Choosing operators to bound an observable: one C–N π bond and one C–O σ bond of the singlet N[C]O with its N–C–O–H6 dihedral at 60°

The singlet CH₃NO (SMILES N[C]O), turned about its C–O bond so that the dihedral N–C–O–H6 is 60° (from 0°). Bond lengths in Å: N–C 1.32; C–O 1.30. We keep 4 electrons in 4 localized RHF/6-31G* orbitals, and freeze the other 20. Filled in the mean field: 1 = σ(C–O), 2 = π(N–C). Empty: 3 = π*(N–C), 4 = σ*(C–O).

Let a_p and b_p remove an up and a down electron from orbital p, and E_pq = a_p†a_q + b_p†b_q. Then H = Σ h_pq E_pq + ½ Σ (pq|rs) (E_pq E_rs − δ_qr E_ps) is defined by these rounded integrals, with h_pq = h_qp and (pq|rs) = (qp|rs) = (rs|pq). Any others are set to zero. That can drop small repulsion integrals. With that and the rounding, this H is only a model of the active space. Energies are in millihartree.
h11 = −2604, h22 = −1673, h33 = −1427, h44 = −1220, h12 = −6, h13 = 3, h14 = 15, h23 = 45, h24 = 6, h34 = −20
(11|11) = 892, (11|22) = 308, (11|33) = 482, (11|44) = 731, (22|22) = 582, (22|33) = 420, (22|44) = 335, (33|33) = 555, (33|44) = 516, (44|44) = 687
(12|12) = 3, (13|13) = 18, (14|14) = 170, (23|23) = 85, (24|24) = 5, (34|34) = 35
(11|12) = 3, (11|14) = −98, (11|23) = −71, (11|24) = −8, (11|34) = −11, (22|14) = 43, (22|23) = 92, (22|24) = 6, (22|34) = 3, (33|13) = −5, (33|14) = 71, (33|23) = −55, (33|34) = −5, (44|14) = −22, (44|23) = −76, (44|24) = −7, (44|34) = −7
(12|13) = −6, (12|14) = −3, (12|24) = 3, (12|34) = −8, (13|14) = −4, (13|24) = −7, (13|34) = 19, (14|23) = −17, (14|34) = 4, (23|24) = 5, (23|34) = 2, (24|34) = −11

E₀ is the lowest energy of this finite-basis H for 4 electrons with total spin 0. ⟨H⟩ is linear in the moments γ_pq = ⟨E_pq⟩ and Γ(pq|rs) = ⟨E_pq E_rs⟩ − δ_qr γ_ps, the spin-free one- and two-electron reduced density matrices (RDMs). As H is real, we can take the state to be real, with γ_pq = γ_qp and Γ(pq|rs) = Γ(rs|pq) = Γ(qp|sr). Minimizing ⟨H⟩ over all values of the moments that meet a chosen set of necessary conditions is a semidefinite program, and gives a lower bound (the variational 2-RDM method, or bootstrap).

Our operators are the excitations E_pq, the triplet excitations M_pq = √6 b_p†a_q, the singlet pairs S_pq = b_q a_p + b_p a_q, the triplet pairs T_pq = √6 a_q a_p, the hole pairs S† and T†, and c_p = √2 a_p and c†. The square roots only clear fractions. Averaging a state over all directions of its spin leaves γ and Γ unchanged, so we always do so, for trial states too. Then γ and Γ determine the averages of our operators' products. Normal ordering gives
⟨E_pq†E_rs⟩ = δ_pr γ_qs + Γ(qp|rs)
⟨M_pq†M_rs⟩ = 3δ_pr γ_qs − Γ(qp|rs) − 2Γ(qs|rp)
⟨S_pq†S_rs⟩ = Γ(pr|qs) + Γ(ps|qr)
For holes, add 2δ_pq w_rs + 2δ_rs w_pq − δ_ps w_rq − δ_rq w_ps to each Γ(pq|rs), where w = δ − γ.

The N-representability conditions that we impose are:
- Sum rules, two for the number of electrons and one for the total spin: Σ γ_pp = 4, Σ_r Γ(pq|rr) = 3γ_pq and Σ_r Γ(pr|rq) = 0.
- Box bounds: 0 ≤ γ_pp ≤ 2, 0 ≤ Γ(pp|qq) ≤ 4, and any other γ is within ±1 and Γ within ±2.
- ⟨A†A⟩ ≥ 0 for each single operator A above.
- The square O†O has ⟨O†O⟩ ≥ 0 for every real combination O of the operators in a chosen basis, so that their moment matrix ⟨A†B⟩ is positive semidefinite. It has a block for each type of operator, and the constant 1 counts as type E. Complete blocks give the P (S, T), Q (S†, T†) and G (E, M) conditions.

This H is small enough to diagonalize, so we do that first. To make a trial state, we take the main kets of the exact lowest state, and optimize and round their amplitudes. This trial state, which we don't normalize, gives an upper bound. In its kets, pq creates the singlet pair a_p†b_q† + a_q†b_p†, and pp creates a_p†b_p†.
ψ = 500|11 22⟩ − 41|11 33⟩ − 32|22 44⟩ − 13|11 23⟩ − 4|12 34⟩ − 3|11 34⟩ − 3|22 33⟩ + 3|33 44⟩
Its energy is U ≈ −5872.287, and its correlation energy, counted from its first ket, is 18.3. The orbitals hold 1.99, 1.98, 0.02 and 0.01 electrons. By the gap we mean U minus the lower bound, and by a gain or loss a rise or fall of the lower bound. We also solve with complete blocks beforehand, and use that bound and E₀ to judge our progress and decide when to stop.

We want to bound X = γ44 in the lowest state with this number and spin. It is the number of electrons in orbital 4, and is 0.0085 in ψ. That lowest state has ⟨H⟩ ≤ U, so we add that to the conditions, and find the least and the greatest X that they allow. We start from 21 operators, add 11 by a greedy search for the energy's bound, and drop 9 that add little to it. That gives this basis:
Block E: all but E12, E33, E42 and E43
Block M: M11, M14, M41, M44
Block S: all but S12, S13, S24 and S34

We first find the interval that complete blocks allow, so that we can stop if ours gets nearly as narrow. At each step we look for single operators or groups of up to three that would rule out the solution at either end, and shortlist them by cheap estimates that use ψ. We try each candidate by solving for both ends again, and keep the one that narrows the interval most per operator. Those that we show or work through are picked afterwards: the winner, the best for each end and for the energy, and a sample that favours the better ones. We give each with the lowest eigenvalue that its block would have at each end's solution, and with what it would gain for the energy's own lower bound. The ends are rounded outwards, and their rises and falls follow from the rounded ends. Choices are made before rounding, and ties or very near ties are broken arbitrarily. Gains, losses and computed bounds follow from the rounded gaps, so a very small gain or loss shows as zero. Moments, matrix entries, weights and other diagnostics are each rounded from unrounded values, so they can disagree in the last digits, or show as zero when small. Numbers are computed in floating point unless they are called proved. Proved bounds are also rounded outwards, and the proof rounds U up. By the minimizer we mean the optimal moments, taken near their analytic centre if they aren't unique.

Step 1. Now 0.0013 ≤ X ≤ 0.0403, and the gap is 8.13. We try 22 candidates, and show 9.
The solution with the greatest X has Γ(12|12) = −1.41 (0.00 in ψ; coefficient 3 in ⟨H⟩, counting every term with this moment), γ11 = 1.97, γ22 = 1.96 and Γ(12|21) = −1.94. For O = E12 + E21,
⟨O†O⟩ = [γ22 + Γ(12|21)] + [γ11 + Γ(12|21)] + 2Γ(12|12) = 0.02 + 0.03 − 2.82 = −2.77, against 0.03 in ψ.
add | eigenvalue at the least X | at the greatest | rise of the least X | fall of the greatest | gain for the energy
E12 | −1.5 | −1.4 | 0.0010 | 0.0062 | 2.56
E42 | −0.0016 | −0.050 | 0.0001 | 0.0070 | 1.62
M12 | −0.032 | −0.21 | 0.0000 | 0.0026 | 0.58
M12, M21 | −4.5 | −4.2 | 0.0010 | 0.0051 | 2.40
M23 | −0.00044 | −0.057 | 0.0000 | 0.0022 | 0.87
S12 | −0.0010 | −0.040 | 0.0000 | 0.0010 | 0.22
S24 | −0.0056 | −0.048 | 0.0000 | 0.0022 | 0.54
S12†, S14† | −0.029 | −0.20 | 0.0000 | 0.0024 | 0.54
T23, T34 | −0.029 | −0.21 | 0.0000 | 0.0029 | 0.60
We keep E12, which moves an electron from π(N–C) to σ(C–O).

Step 2. Now 0.0023 ≤ X ≤ 0.0341, and the gap is 5.57. We try 20 candidates, and show 7.
The solution with the greatest X has Γ(23|24) = −0.15 (−0.01 in ψ; coefficient 10 in ⟨H⟩) and Γ(22|22) = 1.93 (1.98 in ψ). For A = S22†, B = S34† and C = S33†,
⟨A†A⟩ = 4 − 4γ22 + 2Γ(22|22) = 0
⟨A†B⟩ = 2Γ(23|24) = −0.30, ⟨B†B⟩ = 2 − γ33 − γ44 + Γ(33|44) + Γ(34|43) = 1.94
⟨A†C⟩ = 2Γ(23|23) = −0.43, ⟨B†C⟩ = −2γ34 + 2Γ(33|34) = −0.04, ⟨C†C⟩ = 4 − 4γ33 + 2Γ(33|33) = 3.95
So O = A + 0.2B + 0.1C has ⟨O†O⟩ = −0.091, against 0.071 in ψ.
add | at the least | at the greatest | rise | fall | energy
E42 | −0.0018 | −0.034 | 0.0001 | 0.0051 | 0.98
M13 | −0.0013 | −0.035 | 0.0000 | 0.0014 | 0.14
M22 | −0.0026 | −0.020 | 0.0002 | 0.0044 | 1.78
M32 | −0.0021 | −0.035 | 0.0002 | 0.0035 | 0.86
M33 | −0.0046 | −0.042 | 0.0002 | 0.0044 | 1.78
S22†, S23† | 0 | −0.017 | 0.0000 | 0.0029 | 0.10
S22†, S33†, S34† | −0.0084 | −0.091 | 0.0004 | 0.0083 | 2.10
We keep E42, which moves an electron from π(N–C) to σ*(C–O).

Step 3. Now 0.0024 ≤ X ≤ 0.0290, and the gap is 4.59. We try 21 candidates, and show 7.
The solution with the greatest X has Γ(11|24) = −0.05 (0.00 in ψ; coefficient −16 in ⟨H⟩). For A = M14, B = M12 and C = M41,
⟨A†A⟩ = 3γ44 − 2Γ(11|44) − Γ(14|41) = 0.070
⟨A†B⟩ = 3γ24 − 2Γ(11|24) − Γ(12|41) = 0.023, ⟨B†B⟩ = 3γ22 − 2Γ(11|22) − Γ(12|21) = 0.008
⟨A†C⟩ = −3Γ(14|14) = 0.64, ⟨B†C⟩ = −3Γ(12|14) = 0.01, ⟨C†C⟩ = 3γ11 − 2Γ(11|44) − Γ(14|41) = 5.91
So O = A − 0.9B − 0.1C has ⟨O†O⟩ = −0.032, against 0.028 in ψ.
add | at the least | at the greatest | rise | fall | energy
M12 | −0.0018 | −0.019 | 0.0000 | 0.0002 | 0.02
M22 | −0.0036 | −0.023 | 0.0002 | 0.0042 | 1.23
M31 | −0.000047 | −0.000024 | 0.0001 | 0.0000 | 0.00
M32 | −0.0021 | −0.010 | 0.0003 | 0.0015 | 0.66
M33 | −0.0058 | −0.048 | 0.0002 | 0.0042 | 1.23
M42 | 0 | −0.0020 | 0.0000 | 0.0000 | 0.02
S22†, S33†, S34† | −0.011 | −0.047 | 0.0005 | 0.0060 | 1.56
We keep M22, which flips the spin in π(N–C).

Step 4. Now 0.0026 ≤ X ≤ 0.0248, and the gap is 3.36. We try 21 candidates, and show 9.
The solution with the greatest X has Γ(14|34) = −0.09 (0.00 in ψ; coefficient 8 in ⟨H⟩), γ33 = 0.02, γ44 = 0.02, Γ(14|41) = −0.01 and Γ(34|43) = −0.01. For O = E43 + 0.9 E14,
⟨O†O⟩ = [γ33 + Γ(34|43)] + 0.81[γ44 + Γ(14|41)] + 1.8Γ(14|34) = 0.010 + 0.008 − 0.162 = −0.144, against 0.022 in ψ.
add | at the least | at the greatest | rise | fall | energy
E43 | −0.033 | −0.090 | 0.0002 | 0.0041 | 0.65
M21 | −0.000088 | −0.0021 | 0.0000 | 0.0001 | 0.03
M24 | −0.0048 | −0.040 | 0.0000 | 0.0003 | 0.00
M31 | −0.000087 | −0.00030 | 0.0000 | 0.0001 | 0.03
M32 | −0.0031 | −0.016 | 0.0003 | 0.0027 | 0.81
M34 | −0.0044 | −0.032 | 0.0001 | 0.0012 | 0.22
S13 | −0.072 | −0.18 | 0.0001 | 0.0013 | 0.28
S34 | −0.0045 | −0.025 | 0.0001 | 0.0007 | 0.13
T23†, T24† | −0.00075 | −0.010 | 0.0001 | 0.0007 | 0.17
We keep E43, which moves an electron from π*(N–C) to σ*(C–O).

Step 5. Now 0.0028 ≤ X ≤ 0.0207, and the gap is 2.711. We try 21 candidates, and show 8.
The solution with the greatest X has Γ(14|14) = −0.18 (−0.13 in ψ; coefficient 170 in ⟨H⟩) and Γ(13|24) = 0.12 (0.02 in ψ; coefficient −14 in ⟨H⟩). For A = M14, B = M41 and C = M32,
⟨A†A⟩ = 3γ44 − 2Γ(11|44) − Γ(14|41) = 0.049
⟨A†B⟩ = −3Γ(14|14) = 0.538, ⟨B†B⟩ = 3γ11 − 2Γ(11|44) − Γ(14|41) = 5.94
⟨A†C⟩ = −2Γ(13|24) − Γ(14|23) = −0.28, ⟨B†C⟩ = −2Γ(12|34) − Γ(14|32) = −0.01, ⟨C†C⟩ = 3γ22 − 2Γ(22|33) − Γ(23|32) = 5.90
So O = A − 0.1B + 0.05C has ⟨O†O⟩ = −0.012, against 0.018 in ψ.
add | at the least | at the greatest | rise | fall | energy
M12 | −0.0070 | −0.014 | 0.0001 | 0.0001 | 0.003
M23 | −0.0015 | −0.013 | 0.0003 | 0.0007 | 0.492
M23, M32, M42 | −0.021 | −0.068 | 0.0012 | 0.0050 | 1.452
M32 | −0.0042 | −0.014 | 0.0006 | 0.0025 | 0.960
S24 | −0.0026 | −0.015 | 0.0001 | 0.0006 | 0.064
S34 | −0.0062 | −0.019 | 0.0001 | 0.0002 | 0.038
S12†, S22†, S33† | −0.011 | −0.018 | 0.0003 | 0.0014 | 0.362
S22†, S33†, S34† | −0.011 | −0.035 | 0.0004 | 0.0020 | 0.498
We keep M32, which moves an electron from π(N–C) to π*(N–C) and flips its spin.

Step 6. Now 0.00348 ≤ X ≤ 0.01811, and the gap is 1.751. We try 19 candidates, and show 6.
The solution with the greatest X has Γ(22|33) = 0.008 (0.002 in ψ) and Γ(44|44) = 0.018 (0.008 in ψ). For A = M23, B = M44 and C = M32,
⟨A†A⟩ = 3γ33 − 2Γ(22|33) − Γ(23|32) = 0.036
⟨A†B⟩ = −Γ(23|44) − 2Γ(24|43) = −0.011, ⟨B†B⟩ = 3γ44 − 3Γ(44|44) = 0.001
⟨A†C⟩ = −3Γ(23|23) = 0.51, ⟨B†C⟩ = −Γ(23|44) − 2Γ(24|43) = −0.01, ⟨C†C⟩ = 3γ22 − 2Γ(22|33) − Γ(23|32) = 5.91
So O = A + 0.6B − 0.1C has ⟨O†O⟩ = −0.019, against 0.0029 in ψ.
add | at the least | at the greatest | rise | fall | energy
M13 | −0.0035 | −0.0028 | 0.00004 | 0.00013 | 0.090
M23 | −0.0073 | −0.020 | 0.00032 | 0.00178 | 0.339
M42 | −0.000024 | −0.00073 | 0.00001 | 0.00014 | 0.020
S13 | −0.0020 | −0.0048 | 0.00005 | 0.00010 | 0.106
S24 | −0.0021 | −0.0061 | 0.00006 | 0.00043 | 0.057
S12†, S22†, S33† | −0.010 | −0.022 | 0.00035 | 0.00162 | 0.353
We keep M23, which moves an electron from π*(N–C) to π(N–C) and flips its spin.

Step 7. Now 0.00380 ≤ X ≤ 0.01633, and the gap is 1.412. We try 19 candidates, and show 8.
The solution with the greatest X has Γ(11|34) = 0.014 (0.002 in ψ; coefficient −22 in ⟨H⟩) and Γ(14|14) = −0.17 (−0.13 in ψ; coefficient 170 in ⟨H⟩). For A = M14, B = M13 and C = M41,
⟨A†A⟩ = 3γ44 − 2Γ(11|44) − Γ(14|41) = 0.045
⟨A†B⟩ = 3γ34 − 2Γ(11|34) − Γ(13|41) = −0.0196, ⟨B†B⟩ = 3γ33 − 2Γ(11|33) − Γ(13|31) = 0.014
⟨A†C⟩ = −3Γ(14|14) = 0.507, ⟨B†C⟩ = −3Γ(13|14) = −0.050, ⟨C†C⟩ = 3γ11 − 2Γ(11|44) − Γ(14|41) = 5.95
So O = A + 0.7B − 0.1C has ⟨O†O⟩ = −0.010, against 0.0086 in ψ.
add | at the least | at the greatest | rise | fall | energy
M13 | −0.0030 | −0.016 | 0.00004 | 0.00042 | 0.085
M34 | −0.0053 | −0.024 | 0.00011 | 0.00065 | 0.126
M42 | −0.0040 | −0.0071 | 0.00020 | 0.00068 | 0.153
M43 | −0.0039 | −0.029 | 0.00005 | 0.00066 | 0.114
S12 | −0.00025 | −0.00059 | 0.00001 | 0.00005 | 0.010
S24 | −0.0035 | −0.0052 | 0.00006 | 0.00010 | 0.027
S22†, S33†, S34† | −0.0076 | −0.011 | 0.00031 | 0.00074 | 0.205
T23, T24 | 0.0011 | −0.0044 | 0.00000 | 0.00027 | 0.006
We keep M42, which moves an electron from π(N–C) to σ*(C–O) and flips its spin.

Step 8. Now 0.00400 ≤ X ≤ 0.01565, and the gap is 1.259. We try 19 candidates, and show 8.
The solution with the greatest X has Γ(34|44) = −0.010 (0.000 in ψ; coefficient −14 in ⟨H⟩) and Γ(44|44) = 0.015 (0.008 in ψ). For A = M44 and B = M43,
⟨A†A⟩ = 3γ44 − 3Γ(44|44) = 0.000
⟨A†B⟩ = 3γ34 − 3Γ(34|44) = 0.035, ⟨B†B⟩ = 3γ33 − 2Γ(33|44) − Γ(34|43) = 0.04
So O = A − 0.6B has ⟨O†O⟩ = −0.028, against 0.013 in ψ.
add | at the least | at the greatest | rise | fall | energy
M13 | −0.0039 | −0.013 | 0.00004 | 0.00033 | 0.070
M24 | −0.011 | −0.018 | 0.00009 | 0.00017 | 0.045
M34 | −0.0032 | −0.018 | 0.00004 | 0.00050 | 0.090
M43 | −0.0042 | −0.022 | 0.00008 | 0.00067 | 0.122
S24 | −0.0028 | −0.0056 | 0.00002 | 0.00016 | 0.016
T13, T14 | −0.0012 | −0.0027 | 0.00015 | 0.00014 | 0.122
T23, T24 | 0.0008 | −0.0031 | 0.00000 | 0.00015 | 0.007
T23†, T24† | −0.0012 | −0.0027 | 0.00015 | 0.00014 | 0.122
We keep M43, which moves an electron from π*(N–C) to σ*(C–O) and flips its spin.

Step 9. Now 0.00408 ≤ X ≤ 0.01498, and the gap is 1.137. We try 18 candidates, and show 7.
The solution with the greatest X has Γ(14|14) = −0.16 (−0.13 in ψ; coefficient 170 in ⟨H⟩) and Γ(12|44) = 0.006 (0.000 in ψ; coefficient 0 in ⟨H⟩). For A = M14, B = M24 and C = M41,
⟨A†A⟩ = 3γ44 − 2Γ(11|44) − Γ(14|41) = 0.042
⟨A†B⟩ = −2Γ(12|44) − Γ(14|42) = −0.0125, ⟨B†B⟩ = 3γ44 − 2Γ(22|44) − Γ(24|42) = 0.011
⟨A†C⟩ = −3Γ(14|14) = 0.493, ⟨B†C⟩ = −3Γ(14|24) = 0.005, ⟨C†C⟩ = 3γ11 − 2Γ(11|44) − Γ(14|41) = 5.95
So O = A + 0.7B − 0.1C has ⟨O†O⟩ = −0.010, against 0.0082 in ψ.
add | at the least | at the greatest | rise | fall | energy
M12 | −0.0052 | −0.0046 | 0.00004 | 0.00014 | 0.027
M13 | −0.0052 | −0.010 | 0.00009 | 0.00035 | 0.076
M21 | −0.00071 | −0.0028 | 0.00002 | 0.00012 | 0.024
M24 | −0.010 | −0.014 | 0.00019 | 0.00047 | 0.114
S11†, S22†, S33† | −0.0069 | −0.0088 | 0.00006 | 0.00010 | 0.033
T13, T14 | −0.00044 | 0.0015 | 0.00012 | 0.00000 | 0.024
T23†, T24† | −0.00044 | 0.0015 | 0.00012 | 0.00000 | 0.024
We keep M24, which moves an electron from σ*(C–O) to π(N–C) and flips its spin.

Step 10. Now 0.00427 ≤ X ≤ 0.01451, and the gap is 1.023. We try 15 candidates, and show 7.
The solution with the least X has γ44 = 0.004 (0.008 in ψ). For A = M44 and B = M34,
⟨A†A⟩ = 3γ44 − 3Γ(44|44) = 0.0001
⟨A†B⟩ = −3Γ(34|44) = −0.0033, ⟨B†B⟩ = 3γ44 − 2Γ(33|44) − Γ(34|43) = 0.008
So O = A + 0.4B has ⟨O†O⟩ = −0.0013, against 0.0049 in ψ.
add | at the least | at the greatest | rise | fall | energy
M12 | −0.0012 | −0.00080 | 0.00002 | 0.00008 | 0.016
M13 | −0.0045 | −0.0075 | 0.00012 | 0.00026 | 0.076
M21 | −0.00025 | −0.00074 | 0.00002 | 0.00003 | 0.015
M31 | −0.0012 | −0.0020 | 0.00013 | 0.00030 | 0.080
M34 | −0.0021 | −0.0019 | 0.00003 | 0.00005 | 0.018
S12 | −0.00086 | −0.0013 | 0.00004 | 0.00010 | 0.025
S22†, S33† | −0.0015 | −0.0011 | 0.00004 | 0.00003 | 0.014
We keep M31, which moves an electron from σ(C–O) to π*(N–C) and flips its spin.

Step 11. Now 0.00440 ≤ X ≤ 0.01421, and the gap is 0.943. We try 13 candidates, and show 9.
The solution with the greatest X has Γ(12|33) = 0.007 (0.000 in ψ; coefficient 0 in ⟨H⟩). For A = M23, B = M13 and C = M32,
⟨A†A⟩ = 3γ33 − 2Γ(22|33) − Γ(23|32) = 0.042
⟨A†B⟩ = −2Γ(12|33) − Γ(13|32) = −0.015, ⟨B†B⟩ = 3γ33 − 2Γ(11|33) − Γ(13|31) = 0.008
⟨A†C⟩ = −3Γ(23|23) = 0.49, ⟨B†C⟩ = −3Γ(13|23) = 0.01, ⟨C†C⟩ = 3γ22 − 2Γ(22|33) − Γ(23|32) = 5.94
So O = A + 0.8B − 0.1C has ⟨O†O⟩ = −0.017, against 0.0026 in ψ.
add | at the least | at the greatest | rise | fall | energy
M13 | −0.013 | −0.017 | 0.00009 | 0.00023 | 0.057
M21 | −0.0022 | −0.0049 | 0.00003 | 0.00012 | 0.026
M34 | −0.0029 | −0.0030 | 0.00005 | 0.00012 | 0.032
S12 | −0.000013 | −0.000030 | 0.00000 | 0.00000 | 0.001
S13 | −0.0029 | −0.0054 | 0.00003 | 0.00015 | 0.028
S24 | −0.00082 | −0.0012 | 0.00003 | 0.00008 | 0.019
S11†, S22†, S33† | −0.010 | −0.0078 | 0.00009 | 0.00016 | 0.048
S11†, S44† | −0.00032 | −0.0014 | 0.00000 | 0.00004 | 0.000
S12†, S22†, S33† | −0.0079 | −0.010 | 0.00008 | 0.00018 | 0.043
We keep M13, which moves an electron from π*(N–C) to σ(C–O) and flips its spin.

Step 12. Now 0.00449 ≤ X ≤ 0.01398, and the gap is 0.886. We try 11 candidates, and show 5.
The solution with the greatest X has Γ(12|12) = −0.004 (0.001 in ψ; coefficient 3 in ⟨H⟩) and Γ(13|13) = −0.05 (−0.01 in ψ; coefficient 18 in ⟨H⟩). For A = S22†, B = S11† and C = S33†,
⟨A†A⟩ = 4 − 4γ22 + 2Γ(22|22) = 0.026
⟨A†B⟩ = 2Γ(12|12) = −0.008, ⟨B†B⟩ = 4 − 4γ11 + 2Γ(11|11) = 0.025
⟨A†C⟩ = 2Γ(23|23) = −0.325, ⟨B†C⟩ = 2Γ(13|13) = −0.10, ⟨C†C⟩ = 4 − 4γ33 + 2Γ(33|33) = 3.96
So O = A + 0.5B + 0.1C has ⟨O†O⟩ = −0.011, against 0.0053 in ψ.
add | at the least | at the greatest | rise | fall | energy
S12 | −0.000013 | −0.000030 | 0.00000 | 0.00001 | 0.001
S34 | −0.00011 | −0.000005 | 0.00000 | 0.00000 | 0.000
S11†, S22†, S33† | −0.0077 | −0.0088 | 0.00007 | 0.00014 | 0.035
S22†, S33† | −0.0013 | −0.00069 | 0.00002 | 0.00001 | 0.004
T14†, T23† | −0.0012 | −0.0024 | 0.00002 | 0.00004 | 0.016
We keep S11†, S22† and S33†.

Step 13. Now 0.00456 ≤ X ≤ 0.01384, and the gap is 0.851. We try 20 candidates, and show 9.
The solution with the greatest X has Γ(14|14) = −0.160 (−0.127 in ψ; coefficient 170 in ⟨H⟩). For A = S11†, B = S44† and C = S33†,
⟨A†A⟩ = 4 − 4γ11 + 2Γ(11|11) = 0.0257
⟨A†B⟩ = 2Γ(14|14) = −0.320, ⟨B†B⟩ = 4 − 4γ44 + 2Γ(44|44) = 3.97
⟨A†C⟩ = 2Γ(13|13) = −0.089, ⟨B†C⟩ = 2Γ(34|34) = 0.01, ⟨C†C⟩ = 4 − 4γ33 + 2Γ(33|33) = 3.96
So O = A + 0.08B + 0.02C has ⟨O†O⟩ = −0.0020, against 0.0018 in ψ.
add | at the least | at the greatest | rise | fall | energy
M12 | −0.00011 | −0.000027 | 0.00001 | 0.00001 | 0.003
M34 | −0.000087 | −0.00018 | 0.00001 | 0.00002 | 0.004
S12 | −0.000026 | −0.000082 | 0.00001 | 0.00002 | 0.004
S12, S34 | −0.00063 | −0.00055 | 0.00004 | 0.00004 | 0.016
S13 | −0.000039 | −0.000015 | 0.00001 | 0.00000 | 0.001
S24 | −0.000047 | −0.00012 | 0.00000 | 0.00001 | 0.002
S23† | −0.00029 | −0.00024 | 0.00002 | 0.00001 | 0.003
S44† | −0.0036 | −0.010 | 0.00020 | 0.00038 | 0.096
T23†, T24† | −0.00023 | 0.0007 | 0.00006 | 0.00000 | 0.012
We keep S44†, which puts a singlet pair into σ*(C–O).

We have added 15 operators. We stop here, because little is left to gain in this way. A greedy search for the energy's bound, in which we allow larger groups, would have added the same ones.
basis | least X | greatest X | energy's gap
chosen for X | 0.0047 | 0.0135 | 0.755
complete | 0.0050 | 0.0132 | 0.653

For a proof, we bound H + fX from below with our basis, where 1/|f| is about the multiplier of the energy condition at each end. The certificates, rounded to rational numbers and verified in exact arithmetic, prove that in every state with this number and spin:
⟨H⟩ + 470X ≥ −5870.05, so ⟨H⟩ ≤ −5872.28 gives X ≥ 0.0047.
⟨H⟩ − 280X ≥ −5876.06, so ⟨H⟩ ≤ −5872.28 gives X ≤ 0.0135.
So we have proved 0.0047 ≤ X ≤ 0.0135 in the lowest state of this H with this number and spin. The exact state from our earlier diagonalization has X ≈ 0.0083.